Delsarte–Yudin and Cohn–Woo three-point bounds for 62 particles on the sphere S⁵ with the Yukawa repulsion exp(−4r)/r

N = 62 classical particles lie on the unit sphere in ℝ⁶, and r is the chord between two. The energy E sums exp(−4r)/r over all 1891 pairs, and E₀ is its minimum.

Bounds are rounded outwards (lower ones down, upper ones up). The percentages that pairs and triples leave or close come from the printed bounds.

Write exp(−4r)/r as f(t), with t = x·y = 1 − r²/2. The zonal polynomials of S⁵ are P₁ = t, P₂ = (6t² − 1)/5, P₃ = (8t³ − 3t)/5, P₄ = (80t⁴ − 48t² + 3)/35, P₅ = (24t⁵ − 20t³ + 3t)/7, P₆ = (112t⁶ − 120t⁴ + 30t² − 1)/21, … By the addition theorem, each structure factor S_k = 1 + (1/31) Σ_pairs P_k(t) is a sum of squares. For h = Σ c_k P_k,
E = 1922 c₀ − 31 h(1) + Σ_pairs (f − h) + 31 Σ_(k≥1) c_k S_k,
so E₀ ≥ 1922 c₀ − 31 h(1) if h ≤ f and c₁, c₂, … ≥ 0.

Where should h touch f? The uniform moments are ⟨t^j⟩ = 0, 1/6, 0, 1/16, 0, 1/32, … If S₁ to S_m vanished, a particle's 61 partners would have Σ t^j = 62⟨t^j⟩ − 1 = −1, 28/3, −1, 23/8, −1, 15/16, … up to j = m. Rule m, the Gauss or Radau quadrature for these sums, puts w partners at each root t of a polynomial. As f's derivatives are nonnegative, its Hermite interpolant there is an h ≤ f. Each has c_k ≥ 0, and proves E₀ ≥ 31 Σ w f. The last column is the rule's own 1 + Σ w P_(m+1)(t), which no real configuration can make negative. All entries are calculated from the unrounded t and w.
m | polynomial | t (w) | f(t) | lower bound | S_(m+1)
1 | 61t + 1 | −0.016 (61) | 0.002340 | 4.42 | −11
2 | (t + 1)(36t − 5) | −1 (8.32), 5/36 (52.68) | 0.0001677, 0.004001 | 6.57 | −11
3 | 33t² + 3t − 5 | −0.437 (28.24), 0.346 (32.76) | 0.0006689, 0.009031 | 9.75 | −3.1
4 | (t + 1)(40t² − 4t − 5) | −1 (1.85), −0.307 (32.52), 0.407 (26.63) | 0.0001677, 0.0009608, 0.01178 | 10.704 | −2.2
5 | 56t³ + 24t² − 15t − 3 | −0.702 (8.15), −0.172 (30.48), 0.445 (22.37) | 0.0003384, 0.001431, 0.01401 | 11.156 | 1.1
At m = 6 the rule needs w = −13 at t = −1. Rule 5 has S₇ = 3.4, S₈ = 0.83, S₉ = −0.74, S₁₀ = 1.2, S₁₁ = 1.4. Imposing S_k ≥ 0 up to k = 20 gives 11.195.

For an explicit h of degree 5, round the nodes to −0.7, −0.7, −0.15, −0.15, 0.45, 0.45 (doubled where h is tangent). Calculated unrounded and shown to 6 decimals, f's divided differences are
order 0: 0.00034, 0.00034, 0.00153, 0.00153, 0.014366, 0.014366
order 1: 0.000837, 0.002163, 0.004699, 0.021394, 0.06785
order 2: 0.002412, 0.004611, 0.027824, 0.077426
order 3: 0.003997, 0.020186, 0.08267
order 4: 0.014077, 0.054334
order 5: 0.035006
h = 0.00034 + 0.000837(t + 0.7) + 0.002412(t + 0.7)² + 0.003997(t + 0.7)²(t + 0.15) + 0.014077(t + 0.7)²(t + 0.15)² + 0.035006(t + 0.7)²(t + 0.15)²(t − 0.45)
= 0.002383 + 0.007099t + 0.013294t² + 0.033792t³ + 0.057834t⁴ + 0.035006t⁵
= 0.008213 + 0.026334 P₁ + 0.039996 P₂ + 0.039352 P₃ + 0.025303 P₄ + 0.01021 P₅.
Here f − h = (t + 0.7)²(t + 0.15)²(t − 0.45)² f⁽⁶⁾(ξ)/720 ≥ 0, h(1) = 0.149408 and E₀ ≥ 11.15.

Could real particles follow rule 5? Call its shells A, B, C. The polynomials ℓ_a = Σ ℓ_ak P_k that are 1 on shell a and 0 on the others are 0.1487 − 0.4495 P₁ + 1.3722 P₂, 0.4449 − 0.7865 P₁ − 2.5517 P₂, 0.4064 + 1.236 P₁ + 1.1795 P₂. Sums of their products would be uniform averages, so a pair in shell c, at t, would carry 62 Σ ℓ_ak ℓ_bk P_k(t)/n_k − ℓ_a(1)δ_bc − ℓ_b(1)δ_ac triangles with the other sides a and b, where n_k = 1, 6, 20 counts harmonics. The table uses the unrounded t and ℓ, and takes each triangle on one of its sides.
ab on c | Gram determinant | count
AA on A | −1.167 | 0.043
AB on A | −0.183 | 0.193
AC on A | 0.256 | 6.912
BB on A | 0.407 | 15.672
BC on A | 0.388 | 14.613
CC on A | −0.165 | 0.85
BB on B | 0.901 | 13.639
BC on B | 0.77 | 11.649
CC on B | 0.507 | 6.819
CC on C | 0.583 | 11.776
The count is positive, although a negative determinant forbids the triangle, for AA on A, AB on A and CC on A.

For three distinct particles x, y, z let u = x·y, v = x·z, p = y·z − uv and q = (1 − u²)(1 − v²). The zonal polynomials of the azimuths about x become Q₀ = 1, Q₁ = p, Q₂ = (5p² − q)/4, Q₃ = (7p³ − 3pq)/4, Q₄ = (21p⁴ − 14p²q + q²)/8, Q₅ = (33p⁵ − 30p³q + 5pq²)/8, … Averaged over triples, M_k[i, j] = 60⟨u^i v^j Q_k⟩ + ⟨u^(i+j) (1 − u²)^k⟩ is positive semidefinite, by the same addition theorem, and the Gram determinant requires q ≥ p². A semidefinite program adds this up to total degree D, and interval arithmetic verifies its bound.
D | moments | nearest shells t (w) with w > 0.06, uncertified | lower bound | seconds
10 | 66 | −0.75 (5.5), −0.4 (9.6), −0.11 (24.3), 0.45 (21.6) | no gain | 0.7
12 | 101 | −0.75 (5.5), −0.4 (9.5), −0.12 (20.9), −0.07 (3.4), 0.45 (21.6) | no gain | 1.1
14 | 146 | …, −0.58 (2.1), −0.36 (9.6), −0.11 (22.7), 0.3 (0.7), 0.45 (21.1) | 11.204 | 5.9
16 | 203 | …, −0.39 (8.5), −0.17 (14.5), −0.05 (10.5), 0.34 (0.9), 0.45 (20.6) | 11.214 | 34

The best of 1000 numerical descents has, numerically, 17 kinds of site, with t from −0.93 to 0.606. Its verified energy gives 11.214 ≤ E₀ ≤ 11.363. Pairs alone leave 1.5% of the upper bound. Triples close 0% of that at D = 10, 0% at D = 12, 5.4% at D = 14 and 11.3% at D = 16, leaving 1.3%.

At D = 16 the gain over pairs (uncertified) falls to 88% without M₀, 33% without M₁, 22% without M₂, 30% without M₃, 73% without M₄ and 64% without M₅. It stays above 95% without q ≥ p². These tests don't cover the other constraints. S₁ to S₉ are 0, 0.00061, 0, 0.0046, 0, 1.4, 2.8, 0.85, 0.022 in the relaxed optimum (where 0 means under 10⁻⁴) and 2.0×10⁻⁵, 0.0017, 0.0043, 0.026, 0.044, 1.7, 2.3, 0.71, 0.43 in the trial. On the trial, the certificate's slack comes from penalized triangles (22%), M₅ (18%), M₃ (17%), M₄ (14%), M₂ (12%) and smaller terms (17%). No pair's slack can exceed the gap, so interval bounds on it show that a ground state has every r ≥ 0.33.